A one-dimensional cluster A₂B₂C with contact forces

The real line holds two bosons A of mass 1, two bosons B of mass 5 and one particle C of mass 1. H = Σpᵢ²/2mᵢ + Σgᵢⱼδ(xᵢ − xⱼ) over ten pairs (ħ = 1), where g(AA) = 1, g(AB) = −4, g(AC) = −2, g(BB) = −1 and g(BC) = −1. Is A₂B₂C stable, and where is the bottom E of its spectrum?

Decimal bounds, including those on the margin of stability, are rounded outwards (lower ones down, upper ones up). Percentages come from the printed bounds.

A pair of reduced mass μ has the cusp exp(−κ|x|), with κ = −μg: κ(AA) = −1 × 1/2 = −1/2, κ(AB) = 4 × 5/6 = 10/3, κ(AC) = 2 × 1/2 = 1, κ(BB) = 1 × 5/2 = 5/2 and κ(BC) = 1 × 5/6 = 5/6. So AB is bound at −½ × 10/3 × 4 = −20/3, AC is bound at −½ × 1 × 2 = −1, B₂ is bound at −½ × 5/2 × 1 = −5/4 and BC is bound at −½ × 5/6 × 1 = −5/12.

Hall–Post: the internal kinetic energy is the sum of the pairs' relative ones with weights (mᵢ + mⱼ)/13, and each weight divides that pair's energy. Dropping the AA repulsion leaves E ≥ −4 × (20/3)/(6/13) − 2 × 1/(2/13) − (5/4)/(10/13) − 2 × (5/12)/(6/13) = −1781/24 ≥ −74.2084.

Barta: E is at least the least Hψ/ψ of any positive ψ. The product ψ of the ten cusps cancels every δ, and decays in each gap at the rate a = Σκ of the pairs spanning it. With vᵢ = −∂ᵢ ln ψ/mᵢ, the 16 orderings up to reflection have
ordering | a | v | Hψ/ψ = −Σ½mv² | probability
AABBC | 43/6, 46/3, 12, 11/3 | −43/6, −49/6, 2/3, 5/3, 11/3 | −2657/36 | 0.0769
AABCB | 43/6, 46/3, 12, 10 | −43/6, −49/6, 2/3, 2, 2 | −2597/36 | 0.0282
AACBB | 43/6, 46/3, 15, 10 | −43/6, −49/6, 1/3, 1, 2 | −859/12 | 0.0226
ABABC | 43/6, 21/2, 12, 11/3 | −43/6, −2/3, −3/2, 5/3, 11/3 | −499/12 | 0.1124
ABACB | 43/6, 21/2, 12, 10 | −43/6, −2/3, −3/2, 2, 2 | −479/12 | 0.0412
ABBAC | 43/6, 21/2, 53/6, 11/3 | −43/6, −2/3, 1/3, 31/6, 11/3 | −1697/36 | 0.1526
ABBCA | 43/6, 21/2, 53/6, 43/6 | −43/6, −2/3, 1/3, 5/3, 43/6 | −1949/36 | 0.0781
ABCAB | 43/6, 21/2, 21/2, 10 | −43/6, −2/3, 0, 1/2, 2 | −443/12 | 0.0471
ABCBA | 43/6, 21/2, 21/2, 43/6 | −43/6, −2/3, 0, 2/3, 43/6 | −643/12 | 0.0328
ACABB | 43/6, 53/6, 15, 10 | −43/6, −5/3, −37/6, 1, 2 | −703/12 | 0.0392
ACBAB | 43/6, 53/6, 21/2, 10 | −43/6, −5/3, −1/3, 1/2, 2 | −1349/36 | 0.0560
BAABC | 10, 21/2, 12, 11/3 | −2, −1/2, −3/2, 5/3, 11/3 | −299/12 | 0.0805
BAACB | 10, 21/2, 12, 10 | −2, −1/2, −3/2, 2, 2 | −93/4 | 0.0295
BABAC | 10, 21/2, 53/6, 11/3 | −2, −1/2, 1/3, 31/6, 11/3 | −1097/36 | 0.1094
BACAB | 10, 21/2, 21/2, 10 | −2, −1/2, 0, 1/2, 2 | −81/4 | 0.0169
BBAAC | 10, 15, 53/6, 11/3 | −2, −1, 37/6, 31/6, 11/3 | −619/12 | 0.0766
The least value, in AABBC, proves E ≥ −2657/36 ≥ −73.8056. The probabilities go as 1/Πa, halved for ABCBA and BACAB with no separate mirror image, and averaging with their unrounded values gives E ≤ −45.2789.

The v need not be a gradient. Squaring ∂ᵢ + mᵢvᵢ proves E ≥ −max Σ½mv² whenever the separation speeds of two neighbours, before and after their exchange, add up to at least −2g: −2 for AA, 8 for AB, 4 for AC, 2 for BB and 2 for BC. The optimum rounds to this, with v reversed and negated in mirror images.
ordering | v | Σ½mv²
AABBC | −5.59, −6.59, 0.41, 1.41, 3.14 | 47.6584
AABCB | −5.56, −6.56, 0.18, 1.65, 1.92 | 47.63185
AACBB | −5.72, −6.72, 0.19, 0.72, 1.72 | 47.64845
ABABC | −6.63, −1.53, −0.53, 2.16, 4.01 | 47.6752
ABACB | −6.59, −1.64, −0.38, 2.4, 2.55 | 47.6465
ABBAC | −6.59, −0.82, 0.18, 5.49, 4.26 | 47.6199
ABBCA | −6.79, −0.63, 0.37, 1.44, 6.67 | 47.6678
ABCAB | −6.66, −1.44, −0.75, 0.47, 2.82 | 47.6345
ABCBA | −6.58, −0.93, 0, 0.93, 6.58 | 47.6209
ACABB | −6.38, −2.33, −5.24, 0.89, 1.89 | 47.70595
ACBAB | −6.91, −2.33, −1.02, 0.85, 2.69 | 47.641
BAABC | −3.04, −0.14, −1.14, 2.43, 4.27 | 47.6423
BAACB | −3.1, −0.05, −1.05, 2.64, 2.8 | 47.6623
BABAC | −2.82, −0.59, 0.91, 5.34, 4.76 | 47.7119
BACAB | −3.09, −0.31, 0, 0.31, 3.09 | 47.8366
BBAAC | −1.96, −0.96, 5.54, 4.54, 4.49 | 47.63965
In ABBAC, for instance, AB has 5.77 + 2.23 = 8 with BABAC, BB has 2 × 1 = 2, BA has 5.31 + 2.69 = 8 with ABABC and AC has −1.23 + 5.23 = 4 with ABBCA. Hence E ≥ −47.8366.

For an upper bound, let the rate in a gap depend freely on the two groups that it separates: a = 6.7 for A–AB₂C, 11.7 for B–A₂BC, 4 for C–A₂B₂, 13.7 for A₂–B₂C, 12.1 for AB–ABC, 9.1 for AC–AB₂, 14.6 for B₂–A₂C and 13.2 for BC–A₂B.
ordering | probability, rounded to sum to 1 | v | Σ½mv² | contacts Σga
AABBC | 0.0969 | −6.7, −7, 0.1, 1.84, 4 | 63.43 | 6.7 − 54.8 − 13.2 − 4 = −65.3
AABCB | 0.0331 | −6.7, −7, 0.1, 1.5, 2.34 | 61.78 | 6.7 − 54.8 − 13.2 − 11.7 = −73
AACBB | 0.0300 | −6.7, −7, −0.9, 0.58, 2.34 | 61.88 | 6.7 − 27.4 − 14.6 − 11.7 = −47
ABABC | 0.1097 | −6.7, −1.08, −1.1, 1.84, 4 | 42.43 | −26.8 − 48.4 − 52.8 − 4 = −132
ABACB | 0.0375 | −6.7, −1.08, −1.1, 1.5, 2.34 | 40.78 | −26.8 − 48.4 − 26.4 − 11.7 = −113.3
ABBAC | 0.1591 | −6.7, −1.08, 0.6, 5.1, 4 | 47.27 | −26.8 − 12.1 − 36.4 − 8 = −83.3
ABBCA | 0.0950 | −6.7, −1.08, 0.6, 2.4, 6.7 | 51.59 | −26.8 − 12.1 − 9.1 − 13.4 = −61.4
ABCAB | 0.0409 | −6.7, −1.08, 0, 0.4, 2.34 | 39.13 | −26.8 − 12.1 − 24.2 − 46.8 = −109.9
ABCBA | 0.0357 | −6.7, −1.08, 0, 1.08, 6.7 | 50.72 | −26.8 − 12.1 − 12.1 − 26.8 = −77.8
ACABB | 0.0451 | −6.7, −2.4, −5.5, 0.58, 2.34 | 54.98 | −13.4 − 18.2 − 58.4 − 11.7 = −101.7
ACBAB | 0.0544 | −6.7, −2.4, −0.6, 0.4, 2.34 | 39.99 | −13.4 − 9.1 − 48.4 − 46.8 = −117.7
BAABC | 0.0628 | −2.34, −0.4, −1.1, 1.84, 4 | 30.84 | −46.8 + 12.1 − 52.8 − 4 = −91.5
BAACB | 0.0215 | −2.34, −0.4, −1.1, 1.5, 2.34 | 29.19 | −46.8 + 12.1 − 26.4 − 11.7 = −72.8
BABAC | 0.0911 | −2.34, −0.4, 0.6, 5.1, 4 | 35.67 | −46.8 − 48.4 − 36.4 − 8 = −139.6
BACAB | 0.0117 | −2.34, −0.4, 0, 0.4, 2.34 | 27.54 | −46.8 − 24.2 − 24.2 − 46.8 = −142
BBAAC | 0.0755 | −2.34, −0.58, 5.5, 5.1, 4 | 50.66 | −11.7 − 58.4 + 9.1 − 8 = −69
The unrounded entries give E ≤ −46.4553, and sums of 3, 8 and 24 such functions, with identical particles told apart and then symmetrized, give −46.5898, −46.7547 and −46.8592 (2.7 s).

Against E ≤ −46.8592, relative gaps are 58% for Hall–Post, 58% for Barta and 1.7% for the unrounded v, whose bound is −47.6558 (30 ms). Dropping the AA repulsion lowers that to −50.561. Uncertified, the optimum's multipliers (and the trial state) give probability 0.161 (0.159) to ABBAC, 0.106 (0.112) to ABABC and 0.124 (0.106) to AABBC, the trial state's three likeliest orderings, while ⟨δ⟩ is 2.74 (2.76) for AA, 4.79 (4.67) for AB, 2.59 (2.52) for AC, 5.56 (5.96) for BB and 2.78 (2.85) for BC.

The same bound on the fragments gives thresholds of at least −38.1222 for C + A₂B₂, at least −25.4197 for A + AB₂C, at least −21.3514 for AC + AB₂, at least −17.6952 for B + A₂BC, at least −16.1687 for AB + ABC, at least −12.3538 for BC + A₂B, at least −3.0519 for B₂ + A₂C and at least −2.6724 for A₂ + B₂C. So A₂B₂C is stable, by at least 8.7370, or about 19% of |E|.